Glauber dynamics of the Blume–Capel model on the star lattice 3.12.12

Every site of the star lattice 3.12.12 (each site has 2 triangle bonds and 1 linking bond) has a spin +, 0 or −. A configuration's weight has a factor 3/4 per bond that is ++ or −− (its inverse if +−) and 2 per nonzero spin. At rate 1 each site is redrawn given the rest. Bound the generator's least nonzero decay rate Δ, for all large periodic systems whose sides are multiples of 6 cells.

All bounds and ranges are rounded outwards (lower limits down, upper ones up). The percentage width comes from the printed bounds.

Dobrushin's bound. A one-site difference between two coupled copies heals at rate 1. It spreads to a neighbour no faster than its influence, the total variation by which it changes that neighbour's law. So Δ ≥ 1 − Σ influence. Throughout, outside neighbours are treated as independent, even if shared or adjacent, which only adds cases. A site's law, as one neighbour (the partner) changes, with one row for each value of its odds, up to symmetry:
other neighbours | odds +:0:− without the partner | odds if the partner is +, 0, − | influence (decimals rounded up)
triangle bond:
triangle +, linking − | 2:1:2 | 9:6:16, 2:1:2, 16:6:9 | 7/31
triangle +, linking 0 | 9:6:16 | 81:72:256, 9:6:16, 2:1:2 | 462/2045
triangle +, linking + | 81:72:256 | 729:864:4096, 81:72:256, 9:6:16 | 0.2039
linking bond:
triangle +− | 2:1:2 | 9:6:16, 2:1:2, 16:6:9 | 7/31
triangle +0 | 9:6:16 | 81:72:256, 9:6:16, 2:1:2 | 462/2045
triangle ++ | 81:72:256 | 729:864:4096, 81:72:256, 9:6:16 | 0.2039
With the largest influences rounded up, 1 − (2·0.226 + 1·0.226) gives Δ ≥ 0.322.

Pairs. Minus the generator is a sum H of projectors hₓ = 1 − (conditional average over site x), which commute unless adjacent, so H² ≥ H + Σ{h,h′} over bonds. Also {h,h′} ≥ −c(h + h′), with c the two sites' maximal correlation given the rest. The largest distinct values:
bond | their odds without each other | joint weights | c²
triangle | 9:6:16, 9:6:16 | [[81,72,256], [72,48,128], [256,128,256]] | 0.0460
triangle | 9:6:16, 2:1:2 | [[81,54,144], [72,36,72], [256,96,144]] | 0.0483
triangle | 9:6:16, 16:6:9 | [[162,81,162], [144,54,81], [512,144,162]] | 0.0455
triangle | 2:1:2, 2:1:2 | [[9,6,16], [6,3,6], [16,6,9]] | 49/961
linking | 9:6:16, 9:6:16 | [[81,72,256], [72,48,128], [256,128,256]] | 0.0460
linking | 9:6:16, 2:1:2 | [[81,54,144], [72,36,72], [256,96,144]] | 0.0483
linking | 9:6:16, 16:6:9 | [[162,81,162], [144,54,81], [512,144,162]] | 0.0455
linking | 2:1:2, 2:1:2 | [[9,6,16], [6,3,6], [16,6,9]] | 49/961
So c ≤ 7/31 on triangle bonds and 7/31 on linking bonds. Then 1 − (2·7/31 + 1·7/31) gives Δ ≥ 10/31.

The coefficient of h may depend on the other sites, which h leaves alone. An exact check shows {h,h′} + ah + a′h′ ≥ 0 with these a, listed by the site's odds without its partner, for partner +, 0, −:
linking bond: 81:72:256 → 0.22, 0.19, 0.18; 256:72:81 → 0.18, 0.19, 0.22; 9:6:16 → 0.23, 0.21, 0.22; 16:6:9 → 0.22, 0.21, 0.23; 2:1:2 → 0.23, 0.22, 0.23
triangle bond: 81:72:256 → 0.22, 0.19, 0.18; 256:72:81 → 0.18, 0.19, 0.22; 9:6:16 → 0.23, 0.21, 0.22; 16:6:9 → 0.22, 0.21, 0.23; 2:1:2 → 0.23, 0.22, 0.23
Over its bonds, a site's a add up, for example, to 0.18 + 2·0.23 = 0.64 amid triangle ++, linking −; 0.22 + 0.22 + 0.22 = 0.66 amid triangle +0, linking −; 0.23 + 0.18 + 0.23 = 0.64 amid triangle +−, linking +; 0.22 + 0.22 + 0.22 = 0.66 amid triangle +−, linking 0; 0.23 + 0.18 + 0.23 = 0.64 amid triangle +−, linking −; 0.22 + 0.22 + 0.22 = 0.66 amid triangle 0−, linking +; 0.18 + 2·0.23 = 0.64 amid triangle −−, linking +. The largest possible sum is 0.66, so Δ ≥ 0.34.

Clusters. A semidefinite program shares the products in H² among the bonds and the connected sets of k sites, so that each set's Σb{h,h′} + Σah is ≥ 0 for every boundary. Then Δ ≥ 1 − Σa, summed over the sets that contain a site.
k | shapes | boundary cases | Δ ≥ (each a constant) | Δ ≥ (each a depends on the neighbours) | unknowns in the latter | seconds
2 | 2 | 30 | 0.322 | 0.363 | 30 | 0.05
3 | 2 | 115 | 0.562 | 0.5769 | 109 | 2
Without the positive products of non-neighbours, k = 3 gives 0.5759.

Upper bound. Δ ≤ ⟨H²⟩/⟨H⟩ for any test function. Take Σεₓuₓ, with u = 1, 0, −1 on +, 0, − and ε having phases in multiples of π/3 whose differences have mean cosine −1/2 on triangle bonds and −1 on linking bonds (averaging over the pattern's symmetric images gives every such bond that mean). With dₓ = hₓuₓ, the ratio is 1 + 2Σ_bonds Re(ε*ε′)⟨dd′⟩/Σ_sites |ε|²⟨d²⟩. Each average lies between its extremes over all boundary conditions of a surrounding patch:
patch | ⟨d²⟩ | ⟨dd′⟩ triangle | ⟨dd′⟩ linking | Δ ≤
6 sites (0.02 s) | 0.707 to 0.718 | 0.146 to 0.15 | 0.148 to 0.153 | 0.591
10 sites (0.05 s) | 0.712 to 0.714 | 0.1477 to 0.1482 | 0.1501 to 0.1509 | 0.5830
12 sites (0.2 s) | 0.7131 to 0.7136 | 0.14788 to 0.14798 | 0.1503 to 0.1508 | 0.5822
Per cell, the last is 1 + (−6·0.14788 − 6·0.1503)/(6·0.7136). So 0.5769 ≤ Δ ≤ 0.5822, a width of 0.91% of the upper bound.